Cutting a seven-site cluster with 12 bonds into fragments: lower bounds in the attractive Hubbard model

The seven sites have one orbital each, and the 12 bonds are 1–2–3–4–5–6, 1–7, 2–6, 2–7, 3–6, 4–6, 4–7 and 5–7. The Hamiltonian is H = −t Σ hᵢⱼ + U Σ nᵢ↑nᵢ↓, where hᵢⱼ = Σσ (c†ᵢσ cⱼσ + h.c.) hops along a bond. Here t = 1 and U = −4, so energies are in units of t.

We bound E₀, the lowest energy of this finite lattice model with five electrons, using interacting pieces of at most six sites.

Bounds are rounded outwards (lower ones down, upper ones up, after a tiny safety margin that can shift even round values). Gaps and percentages come from the printed numbers.

From above, the best determinant found gives −13.960 and a Lanczos vector of spin 1/2 over 735 determinants gives E₀ ≤ −14.911, with a hopping energy of −9.28. For a lower bound, put xᵢ = nᵢ − 1 and qᵢ = xᵢ²/2. Since Σxᵢ = −2, the on-site terms equal −4Σqᵢ + 4, and any multiple μ(Σxᵢ + 2) can be subtracted. If H is cut into pieces, E₀ is at least the sum of their lowest eigenvalues, each taken over all electron numbers N and spins S (Anderson's bound).

Start with the triangles and squares. Each term is shared equally among those of the eight pieces that contain it. Here μ = 0, which leaves a constant of 4. Like pieces share a row.

piece | how many | N, S | energy ≥
−(h₁₂ + h₁₇) − 0.25h₂₇ − 4q₁ − 0.8(q₂ + q₇) | 1 | 2, 0 | −4.806
−0.5(h₂₃ + h₃₄) − 0.25h₂₇ − (1/3)h₄₇ − 0.8(q₂ + q₄ + q₇) − (4/3)q₃ | 2 | 4, 0 | −2.984
−0.5(h₂₃ + h₃₆) − (1/3)h₂₆ − 0.8(q₂ + q₆) − (4/3)q₃ | 4 | 2, 0 | −2.687
−(1/3)(h₂₆ + h₄₆ + h₄₇) − 0.25h₂₇ − 0.8(q₂ + q₄ + q₆ + q₇) | 1 | 4, 0 | −2.434

So E₀ ≥ 4 − 4.806 − 2×2.984 − 4×2.687 − 2.434 = −19.956. The pieces' ground states disagree: ⟨h₂₇⟩ is 0.17 in {2, 3, 4, 7} but 1.03 in {1, 2, 7} (the symmetry-averaged trial state has 0.66), and ⟨q₂⟩ is 0.344 in {2, 3, 6} but 0.425 in {2, 5, 6, 7} (the trial state has 0.334). Moving a little of a term to the piece where it contributes the higher energy raises the sum.

The next table tunes the shares, then adds a free-electron piece that spans the whole graph (its minimum is −Σ|one-electron levels|), and then lets overlapping pieces trade terms Sᵢ·Sⱼ, xᵢxⱼ and longer hops that cancel in the sum. Each entry has its own tuned μ. A piece that lies inside a larger one is dropped.

pieces | how many | sites in each | equal | tuned | free piece | trades | gap/hopping energy | seconds
bonds | 12 | 2 | −24.07 | −23.31 | −18.50 | −18.50 | 39% | 0.8
stars (a site and its neighbours) | 4 | 5 | −17.58 | −16.88 | −16.69 | −16.35 | 16% | 2.2
connected triples | 21 | 3 | −21.82 | −20.47 | −17.80 | −17.19 | 25% | 3.9
triangles and squares | 8 | 3–4 | −19.82 | −19.23 | −17.79 | −17.48 | 28% | 1.8
connected sets of four | 27 | 4 | −19.65 | −17.74 | −17.14 | −16.65 | 19% | 8.0
fused triangles and squares (joined in pairs where they share a bond) | 4 | 5–6 | −17.33 | −16.15 | −16.15 | −16.02 | 12% | 5.8

For the fused triangles and squares, the three steps remove 49%, 0% and 5% of the equal shares' gap. The connected triples end above the triangles and squares, although the latter have up to four sites.

Here is a whole certificate on the fused triangles and squares, with the shares from the column “tuned” rounded. Here μ = −0.25, which leaves a constant of 4.5. Copies are images under the symmetry (2↔7, 3↔5, 4↔6). A piece's slack is its mean in the symmetry-averaged trial state less its bound.

piece | copies | N, S | energy ≥ | slack
−0.55h₁₂ − 0.45h₁₇ − 0.32h₂₃ − 0.16h₂₇ − 0.08h₃₄ − 0.21h₄₇ − 1.99q₁ − 2.05q₂ + 0.06q₃ + 0.07q₄ − 1.15q₇ + 0.12x₁ + 0.11x₂ + 0.09x₃ + 0.08x₄ + 0.07x₇ | 2 | 4, 0 | −3.674 | 0.247
−0.02q₁ − 0.01(q₂ + q₇) + 0.01x₁ | 1 | tie, 0 to 4 electrons | −0.031 | 0.017
−0.68(h₂₃ + h₂₇ + h₅₇) − 0.79(h₂₆ + h₄₇) − 0.92(h₃₄ + h₅₆) − (h₃₆ + h₄₅ + h₄₆) − 0.79(q₂ + q₇) − 4.06(q₃ + q₅) − 4.07(q₄ + q₆) + 0.07(x₂ + x₇) + 0.16(x₃ + x₅) + 0.17(x₄ + x₆) | 1 | 6, 0 | −13.295 | 0.752

So E₀ ≥ 4.5 − 2×3.674 − 0.031 − 13.295 = −16.174. The slacks of all copies add up to 1.263, which is this certificate's gap, and 60% of that lies in the piece on {2, 3, 4, 5, 6, 7}. The best entry in the table of all the cuts gives −16.02 ≤ E₀ ≤ −14.911.